Moments of a positive wave function for a sextic potential in three dimensions

(a) A particle in three dimensions has H = −∇² + V with V = 4r⁶ + 2r⁴ − 2r² (ħ²/2m = 1). E₀ is its lowest energy. Enclose E₀ by the method of Handy and Bessis, with no trial state.
(b) As in (a), with V = 4r⁶ + 2r⁴ − 4r².

Bounds are rounded outwards (lower ones down, upper ones up). Gaps and percentages come from the rounded numbers as printed.

(a) The ground state has no node, so work among radial states. Here ∇²ψ = ψ″ + 2ψ′/r, with weight r².

The lowest eigenfunction ψ is positive, so μₙ = (r²ⁿ e^(−r⁴/2 − r²/4), ψ) are moments of a positive measure; set μ₀ = 1. Moving H onto the test function gives Eμₙ = (H(r²ⁿ e^(−r⁴/2 − r²/4)), ψ), which fixes each next moment.

Eμ₀ = 3μ₀/2 + 31μ₁/4 gives μ₁ = (4E − 6)/31. Now μ₁ ≥ 0, that is E ≥ 1.5.

Eμ₁ = −6μ₀ + 7μ₁/2 + 63μ₂/4 gives μ₂ = (16E² − 80E + 828)/1953. By Cauchy–Schwarz, μ₀μ₂ − μ₁² ≥ 0, that is −64E² + 68E + 2925 ≥ 0. Its real zeros are near −6.25 and 7.312. It is negative for E ≥ 7.4, so E₀ < 7.4.

Eμ₂ = −20μ₁ + 11μ₂/2 + 95μ₃/4 gives μ₃ = (64E³ − 672E² + 25232E − 48456)/185535. By Cauchy–Schwarz, μ₁μ₃ − μ₂² ≥ 0, that is −256E⁴ + 1552E³ + 108980E² − 286344E − 1462941 ≥ 0. Its real zeros are near −18.8, −2.63, 5.1686 and 22.4. It is negative on [1.5, 5.16], so E₀ > 5.16.

So 5.16 ≤ E₀ ≤ 7.40, a gap of 36% of the zero-point energy (6.21). Numerically (uncertified) E₀ ≈ 5.890. On the same scale the lower bounds 1.50 and 5.16 miss it by 71% and 12%, and the upper by 24%.

(b) Eμ₀ = 3μ₀/2 + 23μ₁/4 gives μ₁ = (4E − 6)/23. Now μ₁ ≥ 0, that is E ≥ 1.5.

Eμ₁ = −6μ₀ + 7μ₁/2 + 55μ₂/4 gives μ₂ = (16E² − 80E + 636)/1265. By Cauchy–Schwarz, μ₀μ₂ − μ₁² ≥ 0, that is −64E² + 100E + 1581 ≥ 0. Its real zeros are near −4.25 and 5.8125. It is negative for E ≥ 5.82, so E₀ < 5.82.

Eμ₂ = −20μ₁ + 11μ₂/2 + 87μ₃/4 gives μ₃ = (64E³ − 672E² + 21904E − 40392)/110055. By Cauchy–Schwarz, μ₁μ₃ − μ₂² ≥ 0, that is −256E⁴ + 1680E³ + 84788E² − 226920E − 683181 ≥ 0. Its real zeros are near −16.4, −1.82, 4.3867 and 20.4. It is negative on [1.5, 4.38], so E₀ > 4.38.

So 4.38 ≤ E₀ ≤ 5.82, a gap of 24% of the zero-point energy (5.90). Numerically (uncertified) E₀ ≈ 4.865. On the same scale the lower bounds 1.50 and 4.38 miss it by 57% and 8.2%, and the upper by 16%.